The ground-state spin of Fe₇ as a sulfide-bridged trigonal prism with one end capped

Sites 1, 2, 3, 4 are Fe³⁺ (s = 5/2); sites 5, 6, 7 are Fe²⁺ (s = 2). H = Σ J Sᵢ·Sⱼ over 12 bonds (model values, cm⁻¹):
J = 300 on 1–2, 1–3, 1–4
J = 200 on 2–3, 2–4, 3–4
J = 100 on 2–5, 3–6, 4–7
J = 50 on 5–6, 5–7, 6–7
Without diagonalizing, which total spin from 0 to 16 has the least energy E(S)? M is the total Sᶻ.

Bounds, including those in the coupled state's steps, are rounded outwards (lower ones down, upper ones up). Differences and the percentage come from the printed bounds.

Lieb–Mattis fails on the loop 1–2–3–1, with its 3 antiferromagnetic bonds. A best collinear state turns 3, 4, 5 down and frustrates 1–2, 3–4, 6–7, for an energy −11475 + 2×3325 = −4825 and |M| = 2.

S(A) sums the spins on the sites A, and a ⊗ b → c gives the sizes of two spins and of their sum. In a coupled state Sᵢ acts as gᵢS(A) (projection theorem), with g = 1 at first. Joining A to B adds the energy K times the product S(A)·S(B), where K = Σ J gᵢgⱼ over the bonds between them:
  Align S(1,7) to 9/2: g = 4/9 for s = 2 and 5/9 for s = 5/2.
  Align S(2,6) to 9/2: g = 4/9 for s = 2 and 5/9 for s = 5/2.
  Align S(3,5) to 9/2: g = 4/9 for s = 2 and 5/9 for s = 5/2.
  S(2,6) with S(3,5), 9/2 ⊗ 9/2 → 2: product (6 − 24.75 − 24.75)/2 = −21.75, K = 200×(5/9)×(5/9) + 2×100×(4/9)×(5/9) + 50×(4/9)×(4/9) = 9800/81, energy −71050/27; g scales by 1/2 and 1/2.
  S(2,3,5,6) with S₄, 2 ⊗ 5/2 → 9/2: product (24.75 − 6 − 8.75)/2 = 5, K = 2×200×(5/18) = 1000/9, energy 5000/9; g scales by (6 + 5)/24.75 = 4/9 and 5/9.
  S(1,7) with S(2…6), 9/2 ⊗ 9/2 → 0: product (0 − 24.75 − 24.75)/2 = −24.75, K = 2×300×(10/81)×(5/9) + 300×(5/9)×(5/9) + 100×(4/9)×(5/9) + 2×50×(8/81)×(4/9) > 162.825, energy < −4029.9.
So min E ≤ −71050/27 + 5000/9 − 4029.9 < −6105.8, with S = 0. A matrix-product state certifies E(1) ≤ −6304.8. Any sector with a lower bound above that is out.

Split H − 635M into solvable pieces, whose minima add up to a lower bound. M′ is a piece's own M:
  90 S₂·S₅ − 215M′ is least at 5/2 ⊗ 2 → 3/2: 90×(−5.5) − 215×(3/2) = −817.5; likewise S₃·S₆ and S₄·S₇
  10 S₂·S(1,5) − 40M′ is least at 5/2 ⊗ 9/2 → 3: 10×(−10.75) − 40×3 = −227.5; likewise S₃·S(1,6) and S₄·S(1,7)
  45 S(1,2,3)² − 135M′ is least at spin 1/2: 45×0.75 − 135×(1/2) = −33.75; likewise S(1,2,4)² and S(1,3,4)²
  25 S(5,6,7)² − 380M′ is least at spin 6: 25×42 − 380×6 = −1230
  55 S(1,2,3,4)² − 110M′ is least at spin 0: 55×0 − 110×0 = 0
Bonds in several pieces get their full J: 110 + 2×90 + 10 = 300 on 1–2; 110 + 90 = 200 on 2–3; 90 + 10 = 100 on 2–5 (and bonds equivalent by symmetry). The pieces' fields total 3×135 + 110 + 3×40 = 635 on 1; 215 + 2×135 + 110 + 40 = 635 on 2, 3, 4; 380 + 215 + 40 = 635 on 5, 6, 7. Subtract the squares' s(s+1) terms, 5918.75. The sum is −3×817.5 − 3×227.5 − 3×33.75 − 1230 − 5918.75 = −10385, so at M = S, E(S) ≥ −10385 + 635S. That reaches −6304.8 at S ≈ 6.43, and excludes S ≥ 7.

A moment bound minimizes ⟨H⟩ requiring only ⟨O†O⟩ ≥ 0 for spin polynomials O of a given degree (at degree 3, scalars and vectors on connected sites), and that S² acts as S(S+1) in the moments used. Optimality adds two facts about a sector's lowest state: ⟨[H, Sᵢ·Sⱼ×Sₖ]⟩ = 0, and ⟨[O, [H, O]]⟩ ≥ 0 for O = Σ c Sᵢ·Sⱼ. Certified bounds on E(S) (costs are for S = 1), with a dash where one wasn't run:
S | multiplets | degree 1 (6 moments, <0.1 s) ≥ | degree 2 (56, <0.1 s) ≥ | + optimality (56, 0.2 s) ≥ | + degree 3 (286, 0.4 s) ≥ | trial ≤
0 | 381 | −7060.9 | −6415.8 | −6413.9 | −6333.8 | −6294.5
1 | 1090 | −7032.0 | −6384.1 | −6378.9 | −6322.4 | −6304.8
2 | 1650 | −6908.5 | −6235.4 | −6234.1 | −6189.5 | −6156.1
3 | 1995 | −6698.2 | −5996.1 | – | – | –
4 | 2105 | −6394.8 | −5673.5 | – | – | –
5 | 2004 | −5988.7 | – | – | – | –
6 | 1746 | −5470.5 | – | – | – | –
The spins not listed are already excluded.

Degree 1 removes S = 5 and 6; degree 2 removes S = 2, 3 and 4; optimality removes none; degree 3 removes none. E(1) is enclosed to 17.6 cm⁻¹ (0.28% of 6304.8). The bounds don't decide between S = 0 and 1. The trial energy for S = 0 is 10.3 cm⁻¹ above that for 1, and E(0) is enclosed to 39.3. The collinear 2 is ruled out.

Uncertified mean ⟨Sᶻᵢ⟩ at M = S = 1 in the last relaxation (trial state in brackets): 1.18 (1.22) on {1}, −0.54 (−0.55) on {2,3,4}, 0.48 (0.48) on {5,6,7}. Over all sites they add up to M, apart from rounding.